Cutting a 12-site piece of the triangular lattice into fragments: lower bounds in the Hubbard model

The sites, with one orbital each, lie on a triangular grid:

 1   2
   3   4   5       6
 7       8   9  10  11
              12

The 17 nearest-neighbour bonds are 1–2–3–4–5, 8–9–10–11, 1–3, 2–4, 3–7, 4–8, 5–8, 5–9, 6–10, 6–11, 9–12 and 10–12. The Hamiltonian is H = −t Σ hᵢⱼ + U Σ nᵢ↑nᵢ↓, where hᵢⱼ = Σσ (c†ᵢσ cⱼσ + h.c.) hops along a bond. Here t = −1 and U = 4, so energies are in units of |t|.

We bound E₀, the lowest energy of this finite lattice model with 11 electrons, using interacting pieces of at most five sites.

Bounds are rounded outwards (lower ones down, upper ones up), unless marked “about”. Gaps and percentages come from the printed numbers.

From above, the best determinant found gives −7.506 and a Lanczos vector of spin 1/2 over 731,808 determinants gives E₀ ≤ −8.683, with a hopping energy of −12.8. For a lower bound, put xᵢ = nᵢ − 1 and qᵢ = xᵢ²/2. Since Σxᵢ = −1, the on-site terms equal 4Σqᵢ − 2, and any multiple μ(Σxᵢ + 1) can be subtracted. If H is cut into pieces, E₀ is at least the sum of their lowest eigenvalues, each taken over all electron numbers N and spins S (Anderson's bound).

Start with the bonds. Each term is shared equally among those of the 17 pieces that contain it. Here μ = −2.4, which leaves a constant of 0.4. Like pieces share a row.

piece | how many | N, S | energy ≥
h₁₂ + 2q₁ + (4/3)q₂ + 1.2x₁ + 0.8x₂ | 1 | 2, 0 | −1.350
h₁₃ + 2q₁ + q₃ + 1.2x₁ + 0.6x₃ | 5 | 2, 0 | −1.427
h₂₃ + (4/3)q₂ + q₃ + 0.8x₂ + 0.6x₃ | 6 | 2, 0 | −1.506
h₃₄ + q₃ + q₄ + 0.6(x₃ + x₄) | 2 | 2, 0 | −1.562
h₃₇ + q₃ + 4q₇ + 0.6x₃ + 2.4x₇ | 1 | 2, 0 | −1.337
h₅₈ + (4/3)(q₅ + q₈) + 0.8(x₅ + x₈) | 1 | 2, 0 | −1.442
h₆,₁₁ + 2(q₆ + q₁₁) + 1.2(x₆ + x₁₁) | 1 | 2, 0 | −1.237

So E₀ ≥ 0.4 − 1.350 − 5×1.427 − 6×1.506 − 2×1.562 − 1.337 − 1.442 − 1.237 = −24.261. The pieces' ground states disagree: ⟨q₆⟩ is 0.138 in {6, 11} but 0.173 in {6, 10} (the symmetry-averaged trial state has 0.103). Moving a little of a term to the piece where it contributes the higher energy raises the sum.

The next table tunes the shares, then adds a free-electron piece that spans the whole graph (its minimum is −Σ|one-electron levels|), and then lets overlapping pieces trade terms Sᵢ·Sⱼ, xᵢxⱼ and longer hops that cancel in the sum. Each entry has its own tuned μ. A piece that lies inside a larger one is dropped.

pieces | how many | sites in each | equal | tuned | free piece | trades | gap/hopping energy | seconds
bonds | 17 | 2 | −24.21 | −23.93 | −13.87 | −13.87 | 41% | 1.3
stars (a site and its neighbours) | 5 | 4–5 | −10.30 | −9.45 | −9.45 | −9.35 | 5.2% | 3.6
connected triples | 25 | 3 | −15.74 | −11.68 | −10.94 | −10.87 | 17% | 4.9
connected sets of four | 35 | 4 | −15.20 | −9.86 | −9.86 | −9.74 | 8.3% | 10

For the stars, the three steps remove 53%, 0% and 6% of the equal shares' gap. Without the free piece, the tuned bonds do worse than simply dropping U, which gives about −15.80.

Here is a whole certificate on the stars, with the shares from the column “tuned” rounded. Here μ = −0.93, which leaves a constant of −1.07. A piece's slack is its mean in the trial state less its bound.

piece | copies | N, S | energy ≥ | slack
h₁₂ + h₁₃ + h₂₃ + h₃₇ + 0.98h₂₄ + 0.99h₃₄ + 4(q₁ + q₃ + q₇) + 3.98q₂ + 2.26q₄ + 0.93(x₁ + x₂ + x₃ + x₇) + 0.43x₄ | 1 | 5, 1/2 | −2.932 | 0.135
0.02(h₂₄ + h₄₅ + h₄₈) + 0.01h₃₄ + 0.02(q₂ + q₅ + q₈) + 0.11q₄ + 0.01(x₄ + x₅ + x₈) | 1 | 3, 1/2 | −0.047 | 0.019
0.98(h₄₅ + h₄₈) + 1.02h₅₈ + 0.84(h₅₉ + h₈₉) + 1.63q₄ + 3.78(q₅ + q₈) + 1.13q₉ + 0.49x₄ + 0.89(x₅ + x₈) + 0.26x₉ | 1 | 3, 1/2 | −2.434 | 0.312
−0.02h₅₈ + 0.16(h₅₉ + h₈₉) + 0.31h₉,₁₀ + 0.44h₉,₁₂ + 0.24h₁₀,₁₂ + 0.2(q₅ + q₈) + 1.57q₉ + 0.3q₁₀ + 1.37q₁₂ + 0.03(x₅ + x₈) + 0.27x₉ + 0.12x₁₀ + 0.32x₁₂ | 1 | 5, 1/2 | −0.667 | 0.148
h₆,₁₀ + h₆,₁₁ + h₁₀,₁₁ + 0.69h₉,₁₀ + 0.56h₉,₁₂ + 0.76h₁₀,₁₂ + 4(q₆ + q₁₁) + 1.3q₉ + 3.7q₁₀ + 2.63q₁₂ + 0.93(x₆ + x₁₁) + 0.4x₉ + 0.81x₁₀ + 0.61x₁₂ | 1 | 5, 1/2 | −2.311 | 0.164

So E₀ ≥ −1.07 − 2.932 − 0.047 − 2.434 − 0.667 − 2.311 = −9.461. The slacks add up to 0.778, which is this certificate's gap, and 40% of that lies in the piece on {4, 5, 8, 9}. The best entry in the table of all the cuts gives −9.35 ≤ E₀ ≤ −8.683.